Sharing out the kinetic energy in H₈⁷⁺ as a tetrahedron with a larger concentric inverted tetrahedron

Nuclei 1–4 (charge 1) are 0.48 from the origin along (1,1,1), (1,−1,−1), (−1,1,−1) and (−1,−1,1); nuclei 5–8 (charge 1) are 0.72 from the origin along (−1,−1,−1), (−1,1,1), (1,−1,1) and (1,1,−1). They are held fixed. An electron in ℝ³, at distances r₁, …, r₈ from them, has H = −½Δ − 1/r₁ − … − 1/r₈ in atomic units. How well do fragments of fewer than 8 nuclei bound its ground energy E from below?

Bounds are rounded outwards (lower ones down, upper ones up). Gaps, and the percentages of them closed, come from the printed bounds.

The point group Td makes the sites within {1–4} and {5–8} equivalent. The distances are
site | to 1 | to 2 | to 3 | to 4 | to 5 | to 6 | to 7 | to 8
1 | 0 | 0.784 | 0.784 | 0.784 | 1.2 | 0.72 | 0.72 | 0.72
5 | 1.2 | 0.72 | 0.72 | 0.72 | 0 | 1.18 | 1.18 | 1.18

If H is an average of Hamiltonians with charges on fewer sites, E is at least the average of their ground energies, since H's ground state is a trial state for each of these fragments. If each fragment's weight is shared among its images under Td, it's enough to match the total charges 4 on {1–4} and 4 on {5–8}. Single atoms do best with charge 8 each and the weights 1/2 and 1/2, which gives E ≥ −32. For more sites, a search with linear programs picks weights, and charges in steps of 0.5. Beyond pairs it skips some sets of sites, favouring the most spread out. Pairs are certified in spheroidal coordinates, larger fragments by Birman–Schwinger.

With nearest-neighbour pairs:
−½Δ − 4/r₁ − 4/r₆ (sites 0.72 apart) ≥ −14.87, weight 1
Its images average to H, so E ≥ −14.87.

With all pairs:
−½Δ − 4/r₁ − 4/r₅ (sites 1.2 apart) ≥ −11.79, weight 1
Its images average to H, so E ≥ −11.79.

With triples:
−½Δ − 2/r₁ − 2/r₂ − 2/r₃ (sites 0.784, 0.784, 0.784 apart) ≥ −7.96, weight 1/9
−½Δ − 2.5/r₁ − 2.5/r₂ − 2.5/r₃ ≥ −10.88, weight 4/9
−½Δ − 3/r₅ − 3/r₆ − 3/r₇ (sites 1.18, 1.18, 1.18 apart) ≥ −10.73, weight 4/9
The charges add up: (1/9)(6) + (4/9)(7.5) = 4 on {1–4}; (4/9)(9) = 4 on {5–8}. So E ≥ −(1/9)(7.96) − (4/9)(10.88) − (4/9)(10.73) ≥ −10.49.

With quadruples:
−½Δ − 2/r₁ − 2/r₂ − 2/r₅ − 2/r₆ (sites 0.784, 1.2, 0.72, 0.72, 1.2, 1.18 apart) ≥ −9.76, weight 1
Its images average to H, so E ≥ −9.76.

All 8 nuclei together, with 20 Sturmian shells each, give −9.31808 ≤ E ≤ −9.31736 in 2.4 s. Gaps are measured from −9.31736.
fragments | site sets tried | lower | gap/(−E) | previous gap closed | added time
atoms | 2 | −32 | 243% | – | –
nearest-neighbour pairs | 1 | −14.87 | 60% | 76% | 90 ms
all pairs | 4 | −11.79 | 27% | 55% | 0.3 s
triples | 6 | −10.49 | 13% | 53% | 11 s
quadruples | 6 | −9.76 | 4.8% | 62% | 12 s

By weight, the chosen pairs are 1.20 apart, against 0.901 over all 28 pairs. Searching again without one pair and its equivalents takes −11.79 to −13.08 for {1,5}. The pair bound lets each fragment choose its own state, with these uncertified moments:
state | ⟨−½Δ⟩ | ⟨1/r⟩ at 1–4 | ⟨1/r⟩ at 5–8
{1,5}, charges 4, 4 | 7.03 | 2.35 | 2.35
all 8 | 2.6 | 1.66 | 1.32
On average they pay 7.03 of kinetic energy for 18.8 of attraction, where the real state pays 2.6 for 11.9.